Proving Temple's hypothesis for ¹A₁, ³A₁ and ³B₂ in BeH₃⁵⁺ (75° rhombus, R = 1.25 bohr)

Two electrons move in the continuum around fixed nuclei: H(1), Be, H(2) and H(3) go round a rhombus of side R, whose angle at H(1) is 75°, where R = 1.25. In atomic units Ĥ = h₁ + h₂ + 1/r₁₂, with h = −∇²/2 − 1/r_H(1) − 4/r_Be − 1/r_H(2) − 1/r_H(3). Energies omit the nuclear repulsion, 2·1/1.25 + 2·4/1.25 + 4/1.522 + 1/1.983 ≈ 11.132. The point group is C2v, with H(1) at (0, 0.99, −0.33), Be at (0, 0, 0.43), H(2) at (0, −0.99, −0.33) and H(3) at (0, 0, −1.09). In each of the sectors ¹A₁ (totally symmetric), ³A₁ and ³B₂ (transforming like y), the levels are E₀ ≤ E₁ ≤ …, with each multiplet counted once. How much repulsion must a bound on E₁ keep for Temple's inequality to bound E₀?

Bounds are rounded outwards (lower ones and ρ down, upper ones up). Gaps and widths come from the printed numbers, and the gaps are rounded up.

For a normalized ψ of K symmetrized correlated Gaussians, λ = ⟨Ĥ⟩ is an upper bound and r = (Ĥ − λ)ψ is the residual. If λ < ρ ≤ E₁, then (Ĥ − E₀)(Ĥ − ρ) ≥ 0, which gives Temple's E₀ ≥ λ − ‖r‖²/(ρ − λ). Even with half its kinetic energy, h is certified to stay above −19.8. So with T the electrons' kinetic energy and any s > 0, Ĥ + c ≥ (T + s)/2 for c = 39.6 + s/2. Dividing the product by Ĥ + c discounts the residual's short wavelengths, and gives the weighted bound E₀ ≥ λ − μ(ρ + c)/(ρ − λ) for a certified μ ≥ 2⟨r|(T + s)⁻¹|r⟩. Both norms are rounded up far enough to cover the rounding of λ.

The states of h below −1.1 are counted by the eigenvalues above 1 of its Birman–Schwinger kernel. Expanding that in 2024 Sturmians, with a bound on the rest, shows that eigenvalue number 31 is at most 0.973, so there are only 30: 13×a₁ + 7×b₂ + 7×b₁ + 3×a₂. Gaussian orbitals |i⟩ approximate those, and 4×a₁ + 2×b₂ + b₁ more, marked °, allow for correlation. Bounds on their residuals prove h ≥ Σ eᵢ|i⟩⟨i| − 1.1(1 − P), where P projects on all 37. These are the main ones used below, with their radius about the centre of charge, their mean inverse distance from each kind of centre (which shows where they sit) and their e:

orbital | √⟨r²⟩ | ⟨1/r_H(1)⟩ | ⟨1/r_Be⟩ | ⟨1/r_H(3)⟩ | e
1a₁ | 0.600 | 0.81 | 3.99 | 0.67 | −10.274
2a₁ | 1.07 | 1.01 | 1.08 | 1.23 | −4.970
1b₂ | 1.17 | 1.07 | 1.04 | 0.70 | −4.476
3a₁ | 1.5 | 0.63 | 1.10 | 0.51 | −3.588
4a₁ | 1.6 | 0.75 | 0.77 | 1.17 | −2.984
2b₂ | 1.6 | 0.77 | 0.79 | 0.67 | −2.772
5a₁ | 1.8 | 0.71 | 0.73 | 0.61 | −2.535
6a₁ | 2.2 | 0.53 | 0.59 | 0.58 | −2.323
3b₂ | 2.4 | 0.54 | 0.57 | 0.43 | −2.180
7a₁ | 2.9 | 0.39 | 0.56 | 0.33 | −1.865
4b₂ | 2.6 | 0.51 | 0.47 | 0.50 | −1.633
5b₂ | 3.2 | 0.41 | 0.42 | 0.39 | −1.517
13a₁ | 4.8 | 0.26 | 0.34 | 0.23 | −1.145
8b₂° | 1.9 | 1.15 | 1.17 | 0.65 | −0.696
16a₁° | 2.1 | 0.79 | 1.43 | 1.29 | −0.325
17a₁° | 1.9 | 0.66 | 3.14 | 0.58 | 0.277

Without repulsion a configuration has its bare energy, the sum of its e. A state with an electron outside P is only known to lie above −10.274 − 1.1 = −11.374, a ceiling on every bound from these orbitals. Bazley's projection restores part of the repulsion: by Cauchy–Schwarz, 1/r₁₂ is at least the operator that is (Q r₁₂ Q)⁻¹ on a set Q of configurations and 0 elsewhere, so that replacement lowers every level. A bound is set either by an eigenvalue of the matrix inside Q or by something left outside. Q starts from the lowest two configurations. Each later step adds the lowest one outside if that holds the bound down, and otherwise the one that gains most at that step. The first few give a certificate: with their bare energies D on a diagonal and a rounded matrix M ≥ Q r₁₂ Q, completing squares in D + M⁻¹ − x leaves as many negative ones as there are eigenvalues below x. That is done with the exact M⁻¹ and shown rounded, without terms under 0.0005, and rounding M and x can leave it a little below the table's row for the same configurations. The conclusions use each table's last row, and not these short certificates. Each table also shows how far below λ the two bounds on E₀ fall with that ρ, rounded up.

¹A₁ has 17·18/2 (a₁⊗a₁) + 9·10/2 (b₂⊗b₂) + 8·9/2 (b₁⊗b₁) + 3·4/2 (a₂⊗a₂) = 240 configurations. With K = 128 (14 s), λ = −18.2107567, ‖r‖² = 1.27, s = 10, c = 44.6 and μ = 4.96×10⁻⁶.

added to Q | its bare energy | ρ set by | ρ | ρ − λ | Temple gap | weighted gap
nothing |  | 1a₁ 2a₁ | −15.244 | 2.9667567 | 0.429 | 0.0000491
(1a₁)² | −10.274 − 10.274 = −20.548 | 1a₁ 2a₁ | −15.244 | 2.9667567 | 0.429 | 0.0000491
1a₁ 2a₁ | −10.274 − 4.970 = −15.244 | Q's matrix | −14.415 | 3.7957567 | 0.335 | 0.0000395
1a₁ 4a₁ | −10.274 − 2.984 = −13.258 | Q's matrix | −14.395 | 3.8157567 | 0.333 | 0.0000393
1a₁ 5a₁ | −10.274 − 2.535 = −12.809 | Q's matrix | −14.380 | 3.8307567 | 0.332 | 0.0000392
1a₁ 6a₁ | −10.274 − 2.323 = −12.597 | Q's matrix | −14.372 | 3.8387567 | 0.331 | 0.0000391
1a₁ 16a₁° | −10.274 − 0.325 = −10.599 | Q's matrix | −14.365 | 3.8457567 | 0.331 | 0.0000390
all 240 |  | Q's matrix | −14.288 | 3.9227567 | 0.324 | 0.0000384

Dropping the repulsion already gives ρ > λ. For the first three, with x = −14.397:

rows of M | rows of M⁻¹, to four decimals | diagonal of D + M⁻¹ − x
0.551  −0.123  −0.017 | 1.8597  0.1941  0.0492 | −4.2913
−0.123  1.246  −0.265 | 0.1941  0.8506  0.1356 | 0.0036
−0.017  −0.265  1.687 | 0.0492  0.1356  0.6146 | 1.7536

The quadratic form is about −4.291(v₁ − 0.045v₂ − 0.011v₃)² + 1.754(v₃ + 0.079v₂)² + 0.0015v₂². Outside Q nothing is below 1a₁ 3a₁ at −13.862, so E₁ ≥ −14.397, against the table's −14.395.

³A₁ has 17·16/2 (a₁⊗a₁) + 9·8/2 (b₂⊗b₂) + 8·7/2 (b₁⊗b₁) + 3·2/2 (a₂⊗a₂) = 203 configurations. With K = 256 (49 s), λ = −14.387639, ‖r‖² = 0.933, s = 10, c = 44.6 and μ = 9.09×10⁻⁶.

added to Q | its bare energy | ρ set by | ρ | ρ − λ | Temple gap | weighted gap
nothing |  | 1a₁ 3a₁ | −13.862 | 0.525639 | 1.78 | 0.000532
1a₁ 2a₁ | −10.274 − 4.970 = −15.244 | 1a₁ 3a₁ | −13.862 | 0.525639 | 1.78 | 0.000532
1a₁ 3a₁ | −10.274 − 3.588 = −13.862 | 1a₁ 4a₁ | −13.258 | 1.129639 | 0.826 | 0.000253
1a₁ 4a₁ | −10.274 − 2.984 = −13.258 | Q's matrix | −13.117 | 1.270639 | 0.735 | 0.000226
1a₁ 7a₁ | −10.274 − 1.865 = −12.139 | Q's matrix | −13.097 | 1.290639 | 0.723 | 0.000222
1a₁ 17a₁° | −10.274 + 0.277 = −9.997 | Q's matrix | −13.083 | 1.304639 | 0.716 | 0.000220
1a₁ 13a₁ | −10.274 − 1.145 = −11.419 | Q's matrix | −13.070 | 1.317639 | 0.709 | 0.000218
all 203 |  | Q's matrix | −13.045 | 1.342639 | 0.695 | 0.000214

Dropping the repulsion already gives ρ > λ. For the first three, with x = −13.118:

rows of M | rows of M⁻¹, to four decimals | diagonal of D + M⁻¹ − x
1.307  −0.063  −0.233 | 0.7867  0.0436  0.1094 | −1.3393
−0.063  1.345  −0.083 | 0.0436  0.7481  0.0423 | 0.0041
−0.233  −0.083  1.708 | 0.1094  0.0423  0.6025 | 0.4625

The quadratic form is about −1.339(v₁ − 0.033v₂ − 0.082v₃)² + 0.471(v₃ + 0.097v₂)² + 0.0011v₂². Outside Q nothing is below 1a₁ 5a₁ at −12.809, so E₁ ≥ −13.118, against the table's −13.117.

³B₂ has 17·9 (a₁⊗b₂) + 8·3 (b₁⊗a₂) = 177 configurations. With K = 256 (50 s), λ = −13.845530, ‖r‖² = 0.900, s = 10, c = 44.6 and μ = 5.11×10⁻⁶.

added to Q | its bare energy | ρ set by | ρ | ρ − λ | Temple gap | weighted gap
nothing |  | 1a₁ 2b₂ | −13.046 | 0.799530 | 1.13 | 0.000202
1a₁ 1b₂ | −10.274 − 4.476 = −14.750 | 1a₁ 2b₂ | −13.046 | 0.799530 | 1.13 | 0.000202
1a₁ 2b₂ | −10.274 − 2.772 = −13.046 | 1a₁ 3b₂ | −12.454 | 1.391530 | 0.647 | 0.000119
1a₁ 3b₂ | −10.274 − 2.180 = −12.454 | Q's matrix | −12.420 | 1.425530 | 0.632 | 0.000116
1a₁ 8b₂° | −10.274 − 0.696 = −10.970 | Q's matrix | −12.409 | 1.436530 | 0.627 | 0.000115
1a₁ 5b₂ | −10.274 − 1.517 = −11.791 | Q's matrix | −12.395 | 1.450530 | 0.621 | 0.000114
1a₁ 4b₂ | −10.274 − 1.633 = −11.907 | Q's matrix | −12.383 | 1.462530 | 0.616 | 0.000113
all 177 |  | Q's matrix | −12.364 | 1.481530 | 0.608 | 0.000112

Dropping the repulsion already gives ρ > λ. For the first three, with x = −12.421:

rows of M | rows of M⁻¹, to four decimals | diagonal of D + M⁻¹ − x
1.246  −0.207  −0.274 | 0.8404  0.1002  0.0963 | −1.4886
−0.207  1.649  0.091 | 0.1002  0.6197  −0.0126 | −0.0053
−0.274  0.091  2.297 | 0.0963  −0.0126  0.4473 | 0.4143

The quadratic form is about −1.489(v₁ − 0.067v₂ − 0.065v₃)² + 0.421(v₃ − 0.015v₂)² + 0.0014v₂². Outside Q nothing is below 1a₁ 4b₂ at −11.907, so E₁ ≥ −12.421, against the table's −12.420.

Below, E₀ is enclosed by λ and the smallest gap. Separate Ritz calculations bound E₁ from above. The width of E₀'s enclosure is given relative to the ionization energy (the ion's ground energy, from a separate trial function, less this level's upper bound: −10.271 + 18.210 = 7.939 for ¹A₁, −10.271 + 14.387 = 4.116 for ³A₁, −10.271 + 13.845 = 3.574 for ³B₂).

sector | leading configurations of E₀ → E₁ (uncertified) | E₀ | width | E₁ | E₁ − E₀
¹A₁ | (1a₁)² (98%) → 1a₁ 2a₁ (96%) | [−18.2107951, −18.2107567] | 0.00048% | [−14.288, −14.236] | [3.922, 3.975]
³A₁ | 1a₁ 2a₁ (98%) → 1a₁ 3a₁ (96%) | [−14.387853, −14.387639] | 0.0052% | [−13.045, −13.024] | [1.342, 1.364]
³B₂ | 1a₁ 1b₂ (98%) → 1a₁ 2b₂ (95%) | [−13.845642, −13.845530] | 0.0031% | [−12.364, −12.334] | [1.481, 1.512]

The second Ritz value of ψ's Gaussians, −14.204 in ¹A₁, −13.021 in ³A₁ and −12.324 in ³B₂, is above E₁ and would be a false ρ. The lowest triplet is ³A₁, as the same methods give ³B₂ ≥ −13.845642, ³B₁ ≥ −13.323 and ³A₂ ≥ −12.110.